Ground-state phase diagram of the Ising model on the square lattice

The infinite square lattice consists of the integer points (x, y), with metric R² = x² + y². Each site has a spin σ = ±1, and H = Σ J σᵢσⱼ + Σ Y σᵢσⱼσₖσₗ, counting each pair once, with couplings labelled by symmetry class. Y acts on every image of the 4-site cluster (0,0), (1,0), (2,0), (0,1) (8 per site).

class | R² | example | pairs per site
1 | 1 | (0,0) to (1,0) | 2
3 | 4 | (0,0) to (2,0) | 2

Bound the ground-state energy per site, E₀, for all real J₁, J₃ and Y.

With spatial averages C = ⟨σᵢσⱼ⟩ and U = ⟨σᵢσⱼσₖσₗ⟩, the energy per site is E = 2J₁C₁ + 2J₃C₃ + 8YU. An inequality that holds in every state of a small cluster can be averaged over all the cluster's symmetry images. That makes it a linear constraint on these moments in any configuration, periodic or not. Below, a, b, c, … are the values on a cluster's sites, in order, and brackets give the classes of their pairs.

On the straight row a (0,0), b (1,0), c (2,0) [ab, bc in class 1; ac in 3], ⟨(a−b+c)²⟩ = 3 − 4C₁ + 2C₃ ≥ 1, as the sum is odd, so L₁ = 1 − 2C₁ + C₃ ≥ 0.
On the sites of L₁, (a+b+c)² ≥ 1 gives L₂ = 1 + 2C₁ + C₃ ≥ 0.
On the 4-site cluster a (0,0), b (1,0), c (2,0), d (0,1), add these lines, whose means follow the arrows:
  −(ad + bc) → −2C₁
  abcd → U
Over 2⁴ states the least sum is −1, so L₃ = 1 − 2C₁ + U ≥ 0.
On the sites of L₃, add:
  ad + bc → 2C₁
  abcd → U
Over 2⁴ states the least sum is −1, so L₄ = 1 + 2C₁ + U ≥ 0.
On a (0,−1), b (0,0), c (1,0), d (2,0), e (0,1), add:
  ae → C₃
  −(abcd + bcde) → −2U
Over 2⁵ states the least sum is −1, so L₅ = 1 + C₃ − 2U ≥ 0.
On the sites of L₅, add:
  ae → C₃
  abcd + bcde → 2U
Over 2⁵ states the least sum is −1, so L₆ = 1 + C₃ + 2U ≥ 0.

These, with the obvious 1 − C₃ ≥ 0, enclose a polytope with 6 vertices. As E is linear, its least value at a vertex bounds E₀ from below.

vertex | k with Lₖ = 0 | C₁ | C₃ | U | E
I | 1, 3, 5 | 1 | 1 | 1 | 2J₁ + 2J₃ + 8Y
II | 3, 4, 6 | 0 | 1 | −1 | 2J₃ − 8Y
III | 2, 4, 5 | −1 | 1 | 1 | 2J₃ + 8Y − 2J₁
IV | 2, 4, 6 | −1/3 | −1/3 | −1/3 | (−2J₁ − 2J₃ − 8Y)/3
V | 1, 2, 5, 6 | 0 | −1 | 0 | −2J₃
VI | 1, 3, 6 | 1/3 | −1/3 | −1/3 | (2J₁ − 2J₃ − 8Y)/3

Periodic structures realize these:
I: σ = +1 everywhere.
II: σ = −1 only where y ≡ 0 mod 2 (2-site cell).
III: σ = −1 only where x + y ≡ 0 mod 2 (2-site √2×√2 cell).
IV: σ = −1 only where x − y ≡ 0 mod 3 (3-site cell).
V: σ = −1 only where x − y ≡ 0, 1 mod 4 (4-site cell).
VI: σ = −1 only where x − y ≡ 0, 1, 2 mod 6 (6-site cell).

As all 6 are realized, the bound is always exact. A realized vertex is a ground state wherever no adjacent vertex (in brackets) is lower:
I: J₁ + 8Y ≤ 0 (II), J₁ ≤ 0 (III), J₁ + 2J₃ + 4Y ≤ 0 (V), J₁ + 2J₃ + 8Y ≤ 0 (VI).
II: J₁ + 8Y ≥ 0 (I), 8Y ≥ J₁ (III), 8Y ≥ J₁ + 4J₃ (IV), J₁ + 8Y ≥ 4J₃ (VI).
III: J₁ ≥ 0 (I), J₁ ≥ 8Y (II), J₁ ≥ 2J₃ + 8Y (IV), J₁ ≥ 2J₃ + 4Y (V).
IV: J₁ + 4J₃ ≥ 8Y (II), 2J₃ + 8Y ≥ J₁ (III), J₁ + 4Y ≥ 2J₃ (V).
V: J₁ + 2J₃ + 4Y ≥ 0 (I), 2J₃ + 4Y ≥ J₁ (III), 2J₃ ≥ J₁ + 4Y (IV), J₁ + 2J₃ ≥ 4Y (VI).
VI: J₁ + 2J₃ + 8Y ≥ 0 (I), 4J₃ ≥ J₁ + 8Y (II), 4Y ≥ J₁ + 2J₃ (V).

The last table starts from the box in which each moment has its own range, and admits the Lₖ by cluster size. It counts the region's vertices and those that a structure realizes. The searches whose results were kept took 1 s.

inequalities | vertices | realized | relative volume
none | 8 | 2 | 4.50
up to 3 sites | 6 | 2 | 2.25
up to 4 sites | 5 | 3 | 1.50
up to 5 sites | 6 | 6 | 1.00